Temple and Schur bounds for Fe₄ as a sulfide-bridged chain

Sites 1, 4 are Fe³⁺ (s = 5/2); sites 2, 3 are Fe²⁺ (s = 2). H = Σ J Sᵢ·Sⱼ over 3 bonds (model values, cm⁻¹):
J = 200 on 1–2
J = 150 on 3–4
J = 45 on 2–3
Bound E(S), the lowest energy of total spin S, and find the ground state's spin.

Bounds are rounded outwards (lower ones down, upper ones up), and the terms of Schur's sum are rounded up. Errors and differences come from the printed numbers.

With S(…) summing spins, H is H₀ = 200 S₁·S₂ + 150 S₃·S₄ plus V = 45 S₂·S₃. If S(1,2) and S(3,4) have spins a and b, H₀ has Kambe's levels ε = 100 a(a+1) + 75 b(b+1) − 2581.25. Also 45 S₂·S₃ ≥ −45×2×(2 + 1) = −270.

By Weyl, a sector's nth level is at least its nth ε − 270; ρ is this bound for n = 2. Its first Kambe state has ⟨H⟩ = η ≥ E, where each bond of V adds J × projection factors × the dot product of the groups it joins. V's squared elements w to other states follow from 6j symbols, and only nonzero ones are listed. Temple gives E ≥ η − Σw/(ρ − η) if η < ρ. The Schur complement gives E ≥ L if L < ρ and Σ w/(ε − 270 − L) ≤ η − L.

S = 0, 5 multiplets: (a, b) = (1/2, 1/2) at ε = −2450, (3/2, 3/2) at −1925, (5/2, 5/2) at −1050, (7/2, 7/2) at 175, …
  η = −2450 + 45×(−4/3)×(−4/3)×(−3/4) = −2510, and ρ = −2195.
  To (3/2, 3/2) at −1925: w = 45²×98/9 = 22050
  Temple: E ≥ −2510 − 22050/315 ≥ −2580.0.
  Schur: L = −2569 works, as 22050/374 ≤ 58.96 ≤ 59.

S = 1, 13 multiplets: (a, b) = (1/2, 1/2) at ε = −2450, (1/2, 3/2) at −2225, (3/2, 1/2) at −2150, (3/2, 3/2) at −1925, …
  η = −2450 + 45×(−4/3)×(−4/3)×(1/4) = −2430, and ρ = −2495.
  To (1/2, 3/2) at −2225: w = 45²×224/81 = 5600
  To (3/2, 1/2) at −2150: w = 45²×224/81 = 5600
  To (3/2, 3/2) at −1925: w = 45²×490/81 = 12250
  Temple fails, as η ≥ ρ.
  Schur: L = −2572.1 works, as 5600/77.1 + 5600/152.1 + 12250/377.1 ≤ 72.64 + 36.82 + 32.49 = 141.95 ≤ 142.1.

S = 2, 18 multiplets: (a, b) = (1/2, 3/2) at ε = −2225, (3/2, 1/2) at −2150, (3/2, 3/2) at −1925, (1/2, 5/2) at −1850, …
  η = −2225 + 45×(−4/3)×(2/15)×(3/4) = −2231, and ρ = −2420.
  To (3/2, 1/2) at −2150: w = 45²×49/9 = 11025
  To (3/2, 3/2) at −1925: w = 45²×28/225 = 252
  To (1/2, 5/2) at −1850: w = 45²×64/25 = 5184
  To (3/2, 5/2) at −1550: w = 45²×98/25 = 7938
  Temple fails, as η ≥ ρ.
  Schur: L = −2471.8 works, as 11025/51.8 + 252/276.8 + 5184/351.8 + 7938/651.8 ≤ 212.84 + 0.92 + 14.74 + 12.18 = 240.68 ≤ 240.8.

Diagonalization certifies −2546.370 ≤ E(0) ≤ −2546.369. Errors from that upper end, relative to η − E ≈ −2510 + 2546.369 = 36.369, with Schur and Ritz keeping the lowest Kambe states exactly:
  Weyl: ≥ −2720 (477%)
  Temple: ≥ −2580.0 (92%)
  1 state: ≥ −2569 (62%), ≤ −2510 (100%)
  2 states: ≥ −2546.50 (0.36%), ≤ −2545.69 (1.9%)
  3 states: ≥ −2546.370 (<0.01%), ≤ −2546.367 (<0.01%)
Second-order perturbation theory, −2510 − 22050/525 ≈ −2552.0, is too low by 15% of η − E.

For other spins Weyl gives E(3) ≥ −2195 from (3/2, 3/2), E(4) ≥ −1820 from (3/2, 5/2), E(5) ≥ −1320 from (5/2, 5/2), and no less for the rest. That leaves S = 0 and 1 open. With every sector diagonalized, E(0) ≤ −2546.369 and any other spin has E ≥ −2497.11, so 0 is lowest, by at least 49.259 cm⁻¹.